Weighted cluster bounds for the Hubbard model with correlated hopping on the star lattice at n = 1

Spin-½ electrons move on an infinite two-dimensional lattice with sites A, B, C, D, E and F in each cell. Each cell's bonds, with the far end's cell offset in brackets, are of two types:
  α (in triangles): A–B, A–C, B–C, D–E, D–F, E–F
  β (between triangles): A–D, E–B(1,0), F–C(0,1)
Each site has three bonds.

  H = Σ_bonds [−t T_ij + κ(X_ij + X_ji)] + Σ_sites U d_i,

with T_ij = Σ_σ (c†_iσ c_jσ + h.c.), n_i = n_i↑ + n_i↓, d_i = n_i↑ n_i↓ and X_ij = Σ_σ (c†_iσ c_jσ + h.c.) n_i,−σ. Here t = 1, κ = 0.8 and U = 5. There is n = 1 electron per site, and e is the ground-state energy per site. How well do clusters of 2 to 8 sites bound e from below?

Bounds are rounded outwards (lower ones down, upper ones up), and levels are rounded down unless marked “about”. Unless stated otherwise, gaps and percentages come from the printed numbers.

Single bonds. Sharing each site's terms equally among its bonds writes H − μ Σ n_i, with μ = 3, as a sum of two-site operators h.
  α, 6 per cell: h = −T_12 + 0.8(X_12 + X_21) + (5/3)(d_1 + d_2) − (n_1 + n_2). Its covalent and even ionic singlets form [[−2, −0.4], [−0.4, −1/3]]. With N = 0 to 4 electrons the lowest levels are 0, −2, −7/6 − (1/30)√769 ≥ −2.0911, −29/15 and −2/3.
  β, 3 per cell: the same h as α.
A cell has ⟨Σ n_i⟩ = 6, so e ≥ [6 × (−2.0911) + 3 × (−2.0911) + 3 × 6]/6 ≥ −0.1367.

Upper bounds come from trial states. Uncorrelated sites, filled at random so as to minimize just the on-site terms, have energy 0. A Hartree–Fock state (local spins up to 0.50, hardly any net spin) gives e ≤ −0.01856. Separate strips holding 17/18 of the bonds, in matrix-product states of bond dimension 120, give e ≤ −0.02342. A gap is the distance from a lower bound to −0.02342, relative to the energy 0.02342 gained over the uncorrelated sites.

Anderson's clusters. Averaging a ground state over the lattice's symmetries keeps its energy and gives equivalent terms equal means. All sites are equivalent. So if a cluster operator h has the same total coefficient, for each type of term, as one cell of H − μ Σ n_i, then 6e − 6μ = ⟨h⟩, which is at least the lowest level λ of h over all sectors of particle number and Sᶻ. Each bound has its own best μ, and a cluster's means refer to a mixture of the lowest states of h with the right density. The table gives the lower bound on e when each total is shared equally, and when the shares are optimized. Sites are named by position, so B10 is site B of cell (1,0).
row | sites | shape | bonds | largest sector | equal weights | optimized | gap | seconds
(a) | A00 B00 D00 | path | 1α 1β | 9 | −0.09930 | −0.07532 | 222% | <0.1
(b) | A00 B00 C00 D00 | triangle, one dangling site | 3α 1β | 36 | −0.05085 | −0.03437 | 47% | <0.1
(c) | A00 D00 E00 F00 C01 | triangle, two dangling sites | 3α 2β | 100 | −0.10704 | −0.03198 | 37% | 0.2
(d) | A00 B00 C00 D00 E00 F00 | two triangles | 6α 1β | 400 | −0.09835 | −0.03106 | 33% | 0.3
(e) | A00 D00 E00 F00 C01 B10 | triangle, three dangling sites | 3α 3β | 400 | −0.17670 | −0.03030 | 29% | 0.3
(f) | A00 B00 C00 D00 E00 F00 C01 | two triangles, one dangling site | 6α 2β | 1225 | −0.04206 | −0.02943 | 26% | 2
(g) | A00 B00 C00 D00 E00 F00 C01 B10 | two triangles, two dangling sites | 6α 3β | 4900 | −0.05044 | −0.02820 | 20% | 5
With equal weights (c), (d), (e) and (g) each lose to some smaller cluster. Optimized, (b) with 4 sites beats every equal-weight row. At equal size, optimized (e) beats (d) despite having fewer bonds.

Number the sites as listed, from 1. Row (a) has bonds α 12, β 13. Its optimized weights, at μ = 3.14, round to
  h = −6 T_12 − 3 T_13 + 4.94 X_12 + 4.66 X_21 + 2.42 X_13 + 2.38 X_31 + 19.24 d_1 + 8.41 d_2 + 2.35 d_3 − 12.42 n_1 − 4.94 n_2 − 1.48 n_3.
With 0, 1, 2, … electrons the lowest levels are about 0.00, −16.22, −19.302, −19.292, −19.280, −17.07, −7.68. The proved minimum gives e ≥ [−19.30232 + 3.14 × 6]/6 ≥ −0.07706. A separate certificate, not shown, has less rounded coefficients, and its own minimum over all particle numbers gives −0.07532.

Row (c) has bonds α 23 24 34, β 12 45. Its optimized weights, at μ = 3.14, round to
  h = −3.59(T_23 + T_34)/2 − 2.41 T_24 − 3(T_12 + T_45)/2 + 2.98(X_23 + X_43)/2 + 3.78(X_24 + X_42)/2 + 2.84(X_32 + X_34)/2 + 2.28(X_12 + X_54)/2 + 2.52(X_21 + X_45)/2 + 4.06(d_1 + d_5)/2 + 22.47(d_2 + d_4)/2 + 3.47 d_3 − 2.04(n_1 + n_5)/2 − 14.64(n_2 + n_4)/2 − 2.16 n_3.
The levels are about 0.00, −10.72, −16.85, −18.25, −19.031, −19.032, −19.031, −18.23, −17.13, −13.66, −7.68. The proved minimum gives e ≥ [−19.03187 + 3.14 × 6]/6 ≥ −0.03198.

Row (d) has bonds α 12 13 23 45 46 56, β 14. Its optimized weights, at μ = 3.15, round to
  h = −5.58(T_12 + T_13 + T_45 + T_46)/4 − 0.42(T_23 + T_56)/2 − 3 T_14 + 4.64(X_12 + X_13 + X_45 + X_46)/4 + 4.48(X_21 + X_31 + X_54 + X_64)/4 + 0.48(X_23 + X_32 + X_56 + X_65)/4 + 4.8(X_14 + X_41)/2 + 23.84(d_1 + d_4)/2 + 6.16(d_2 + d_3 + d_5 + d_6)/4 − 14.87(n_1 + n_4)/2 − 4.03(n_2 + n_3 + n_5 + n_6)/4.
The levels are about 0.00, −10.84, −16.32, −17.64, −18.77, −19.084, −19.087, −19.089, −18.94, −18.36, −17.72, −14.35, −7.80. The proved minimum gives e ≥ [−19.08852 + 3.15 × 6]/6 = −0.03142. A separate certificate with less rounded coefficients gives −0.03106.

Row (e) has bonds α 23 24 34, β 12 36 45. In its certificate, at μ = 3.21, h is the sum over rows of the coefficient times the average of the operators.
operators | equal share | mean at equal shares (uncertified) | optimized coefficient, rounded
d_i, total 30:
  d_1, d_5, d_6 | 1/2 | 0.01 | 3.11
  d_2, d_3, d_4 | 1/2 | 0.16 | 26.89
X_ij on β bonds, total 4.8:
  X_12, X_54, X_63 | 1/2 | −0.05 | 2.22
  X_21, X_36, X_45 | 1/2 | −0.05 | 2.58
n_i, total −19.26:
  n_1, n_5, n_6 | 1/2 | 1.00 | −1.42
  n_2, n_3, n_4 | 1/2 | 1.00 | −17.84
The terms that leave no choice add −6(T_23 + T_24 + T_34)/3 − 3(T_12 + T_36 + T_45)/3 + 9.6(X_23 + X_24 + X_32 + X_34 + X_42 + X_43)/6.
The levels are about 0.00, −10.05, −16.28, −18.64, −19.12, −19.412, −19.442, −19.398, −18.97, −18.36, −17.28, −14.01, −8.52. The proved minimum gives e ≥ [−19.44180 + 3.21 × 6]/6 = −0.03030. Equal weights let ⟨d_2⟩ exceed ⟨d_1⟩ by 0.15, and the optimum brings both to about 0.01.

Reweighting (e) gains 0.14640, or 96% of its gap at equal weights. By the unrounded bounds of separate runs, reweighting only d_i gives 44% of that gain, only X_ij gives under 1% and only n_i gives under 1%. Reweighting all but d_i gives under 1%, all but X_ij gives over 99% and all but n_i gives 44%.

The gap 0.00688 of (e) splits among the terms of H by the difference of their uncertified means:
term | coefficient per site | mean in the bound | in the best trial state | part of the gap
T_ij on α bonds | −1 | 0.12351 | 0.11613 | 0.0074
T_ij on β bonds | −0.5 | 0.35300 | 0.23472 | 0.0591
d_i | 5 | 0.00814 | 0.00465 | −0.0175
X_ij on α bonds | 1.6 | 0.05487 | 0.05773 | 0.0046
X_ij on β bonds | 0.8 | 0.17649 | 0.11811 | −0.0467

Result: −0.02820 ≤ e ≤ −0.02342, a gap of 20%. The lower bound comes from row (g), by a separate certificate that is not shown. The best mean-field energy found, −0.01856, is too high by 0.00486 to 0.00964.